C–H stretches of fluoromethyl isothiocyanate with 2 quanta

In fluoromethyl isothiocyanate (SMILES FCN=C=S), with the dihedral F–C–N–C near 0°, take 2 C–H bonds that share their C atom, and no other motion. With Δrᵢ a bond's extension and Morse parameters a = 1.97 Å⁻¹, let xᵢ = aᵢΔrᵢ ∈ ℝ, pᵢ = −i∂/∂xᵢ and yᵢ = 1 − exp(−xᵢ). Masses, angles and B3LYP/def2-SVP force constants, rounded, give in cm⁻¹

H = 70.4(p₁² + p₂²) − 3.58p₁p₂ + 33500(y₁² + y₂²) + 790y₁y₂.

With eigenvalues E₀ ≤ E₁ ≤ … counted by multiplicity, enclose the cluster E₃ to E₅, in which the bonds share 2 quanta. All claims are about this model, not about experiment.

Bounds, including derived ones and the highest Ritz value, are rounded outwards (lower ones down, upper ones up), and the fraction paid for each cross term is rounded up. Percentages come from the printed numbers.

Uncoupled, the Morse levels are 3071.417(v + ½) − 70.4(v + ½)². In products of those states the cluster's diagonal energies are 8758.7 for |20⟩, |02⟩; 8901.2 for |11⟩. Moving one quantum gives elements such as ⟨20|H|11⟩ = −26.6; for harmonic bonds 1 and 2 with a single quantum it would be −1.79·21.81 + 395/21.81 = −20.9, where 21.81 is √(33500/70.4). The eigenvalues of this block are the usual local-mode estimate, and are not bounds.

To count levels, pay for each cross term out of its two squares (2|ab| ≤ a² + b²). That leaves 0.974 of the pᵢ² terms and 0.988 of the yᵢ² terms, so H is at least a sum of Morse oscillators with levels 3012.983(v + ½) − 68.5696(v + ½)². It gives E₃ ≥ 8593.2, which is 154 too low. But it has just 6 states with at most 2 quanta, and the lowest of the others, |03⟩, proves E₆ ≥ 11194.8.

That is 2284 above the highest Ritz value in those 6 products, 8910.92, so Temple's inequality, with that Ritz vector's variance, gives E₅ ≥ 8905.95. For the other levels it would divide by spacings inside the cluster. Lehmann's method needs only the outer gap: if (H − λ)(H − 11194.8) is negative on a j-dimensional space, then E_(6−j) > λ. The table gives the distance between Lehmann's and Ritz's bounds before rounding, for three levels and for the widest in the cluster, which is also given relative to the cluster's spread of 162.

quanta in the basis | functions | E₀ | E₃ | E₅ | widest | widest/spread | time
≤ 2 | 6 | 0.036 | 3.6 | 5.0 | 5.0 | 3.1% | 20 ms
≤ 4 | 15 | 0.00028 | 0.65 | 0.54 | 0.65 | 0.40% | 20 ms
≤ 6 | 28 | 5.2×10⁻⁶ | 0.011 | 0.0089 | 0.011 | 0.0068% | 20 ms
≤ 8 | 45 | 2.6×10⁻⁷ | 0.00031 | 0.00027 | 0.00032 | 0.00020% | 30 ms

The best enclosures are 3036.11110 ≤ E₀ ≤ 3036.11111 and the following. The last column is the Ritz state's weight on products with all quanta in one bond, uncertified.

level | enclosure | block's eigenvalue | which is | weight
E₃ | [8747.04908, 8747.04940] | 8748.59 | too high | 0.94
E₄ | [8758.09268, 8758.09301] | 8759.62 | too high | 1.00
E₅ | [8908.92596, 8908.92624] | 8910.43 | too high | 0.06

The same calculation encloses the lower clusters. The lowest 2 levels of a cluster span [39.039, 39.040] with 1 quantum and [11.043, 11.044] with 2. So for these C–H bonds the span provably shrinks from 1 to 2 quanta.

Gaps and ratios use the printed bounds unless stated. Intermediate decimals and uncertified values are each rounded from full precision.